Bounds on ground-state correlations in the extended Hubbard model of polyacene

An infinite chain of C4H2 units is modelled by one π orbital on each of the sites A, B, C, D (carbon). Each cell's bonds, with the far end's cell offset in brackets, are of two types:
  α: A–B, C–D, B–A(1), D–C(1), with t = 2.4
  β: A–C, with t = 2.2
Coordination numbers are 3 for A and C, and 2 for B and D.

  H = Σ_bonds [−t T_ij + V q_i q_j] + Σ_sites (U/2) q_i²,

with T_ij = Σ_σ (c†_iσ c_jσ + h.c.) and q_i = n_i − 1. Here V = 1 and U = 5. Energies are in eV. There are n = 7/8 electrons per site, or 7/2 per cell (the neutral chain has 4 per cell, so it is doped), and e is the ground-state energy per site. What can be proved about ⟨q(B0)²⟩ and ⟨q(A0) q(B0)⟩ and about other local means, in any ground state averaged over the translations and point symmetries of H? Sites are named by position, so B1 is site B of cell 1.

Bounds and proved ranges are rounded outwards (lower ends down, upper ends up). Percentages and ratios come from the printed numbers.

Averaging also over spin rotations changes none of the means bounded here. The state's expectation values (moments) have the given density, and obey four more kinds of constraint. Minimizing and maximizing a mean over all symmetric moments that do so is a semidefinite program, whose dual certifies the range.

Positivity: ⟨O†O⟩ ≥ 0 for every O on one bond, and for all linear combinations of the following. Operators are taken from windows: those of radius 0 to 3, counted in bonds, around the sites A0 B0 hold 2, 5, 10 and 14 sites. The largest supplies c_i; b_i. That of radius 1 supplies S_i; {n_i, n_i²}; c_i c_i; c†_i c_j; c_i c_j; ñ_i c_j; S_i c_j; c†_i c_j c_j; S_i S_j; S_i c_l. Here a pair i, j is a bond; l is two bonds from i; ñ_i = n_i − 1; b_iσ = (2n_i,−σ − 1)c_iσ; S is the spin. Adjoints and all spin components are included. Positivity is also imposed for all O on the sites A0 B0 A1, B0 A1 B1 and A0 B0 C0. These involve 747 moments and give e ≥ −2.393.

Energy: a ground state lies below every trial state. Uncorrelated sites, filled at random so as to minimize just the on-site terms, have energy 85/256. A Hartree–Fock state with no appreciable local spins and about equal densities on equivalent sites gives e ≤ −2.179. Matrix-product states of bond dimension 16, 40 and 100 give e ≤ −2.130, −2.237 and −2.270. So the moments' energy is held below −2.270.

Stationarity: ⟨[H, O]⟩ = 0 for every number-conserving O. A search among O of low degree gave 16 independent equations with no new moments, raising the bound to −2.391. An example follows. We write X_ij = Σ_σ (c†_iσ c_jσ + h.c.)(n_i,−σ − ½).
O = Σ_σ c†_iσ c_jσ − h.c., with i = B1, j = A1, gives after merging equivalent terms
  −4.8⟨q(A1)⟩ + 4.8⟨q(B1)⟩ − 4⟨X(A1,B1)⟩ + 4⟨X(B1,A1)⟩ + 2.2⟨T(B1,C1)⟩ − 2.4⟨T(A1,A2)⟩ + 2.4⟨T(B0,B1)⟩ − ⟨q(C1) T(A1,B1)⟩ + ⟨q(A1) T(B1,A2)⟩ − ⟨q(B0) T(A1,B1)⟩ = 0.
From the best trial state's unrounded means these terms are about 0.22, −0.98, 0.11, −0.59, 0.10, −0.08, 0.91, 0.06, −0.06 and 0.32, with sum 0.01. Without stationarity, the moments found at the lowest and highest ⟨q(B0)²⟩ make it 0.78 and −0.76.

Stability: the state is a ground state of H − μN for some chemical potential μ, so ⟨O†[H − μN, O]⟩ ≥ 0. This is imposed for linear combinations of one-site operators from the window of radius 1. Since μ is unknown, they have to conserve N. For Hermitian O it is the sum rule ⟨[O, [H, O]]⟩ ≥ 0:
  O = q(B0) gives 4.8⟨T(A0,B0)⟩ ≥ 0.

The table has the proved ranges as constraints are added, and then as some are weakened again.
constraints | ⟨q(B0)²⟩ | ⟨q(A0) q(B0)⟩ | seconds
single bonds and energy | 0.057 to 0.916 | −0.691 to 0.200 | 0.2
positivity and energy | 0.239 to 0.559 | −0.281 to −0.055 | 7
+ stationarity | 0.306 to 0.512 | −0.231 to −0.077 | 7
+ stability | 0.306 to 0.512 | −0.231 to −0.077 | 7
all four, with the mean-field ceiling −2.179 | 0.278 to 0.551 | −0.261 to −0.052 | 6
no energy ceiling | 0.000 to 1.000 | −0.705 to 1.000 | 6
no energy ceiling and no stability | 0.000 to 1.000 | −0.707 to 1.000 | 6
For ⟨q(B0)²⟩, stationarity narrows the range by 36%. With no ceiling it is 4.9 times as wide. For ⟨q(A0) q(B0)⟩, stationarity narrows the range by 32%. With no ceiling it is 11 times as wide.

With all constraints, the proved ranges are these, beside uncertified values.
mean | bonds apart | proved range | best trial state | mean field
⟨q(A0)⟩ | 0 | −0.168 to 0.022 | −0.045 | −0.035
⟨q(B0)⟩ | 0 | −0.272 to −0.082 | −0.205 | −0.215
⟨q(B0)²⟩ | 0 | 0.306 to 0.512 | 0.421 | 0.523
⟨q(A0)²⟩ | 0 | 0.351 to 0.502 | 0.421 | 0.501
⟨T(A0,C0)⟩ | 1 | 0.400 to 1.081 | 0.873 | 0.875
⟨T(A0,B0)⟩ | 1 | 1.021 to 1.214 | 1.119 | 1.164
⟨T(B0,B1)⟩ | 2 | −0.002 to 0.586 | 0.379 | 0.400
⟨T(A0,A1)⟩ | 2 | −0.146 to 0.371 | 0.033 | 0.050
⟨S(A0)·S(C0)⟩ | 1 | −0.239 to 0.059 | −0.097 | −0.072
⟨S(A0)·S(B0)⟩ | 1 | −0.246 to −0.106 | −0.161 | −0.127
⟨S(A0)·S(A1)⟩ | 2 | −0.122 to 0.099 | 0.010 | −0.0002
⟨S(B0)·S(C0)⟩ | 2 | −0.136 to 0.091 | 0.008 | −0.0001
⟨q(A0) q(B0)⟩ | 1 | −0.231 to −0.077 | −0.134 | −0.162
⟨q(A0) q(C0)⟩ | 1 | −0.266 to 0.086 | −0.097 | −0.095
⟨q(A0) q(A1)⟩ | 2 | −0.143 to 0.146 | 0.007 | 0.001
⟨q(B0) q(C0)⟩ | 2 | −0.199 to 0.237 | 0.015 | 0.007

The sign of the spin correlation is antiferromagnetic for ⟨S(A0)·S(B0)⟩, and left open for ⟨S(A0)·S(C0)⟩, ⟨S(A0)·S(A1)⟩ and ⟨S(B0)·S(C0)⟩. The ranges exclude the mean-field value of ⟨q(B0)²⟩. The energy itself is known to 4.7% of the 2.602 gained over the uncorrelated sites: −2.391 ≤ e ≤ −2.270 eV.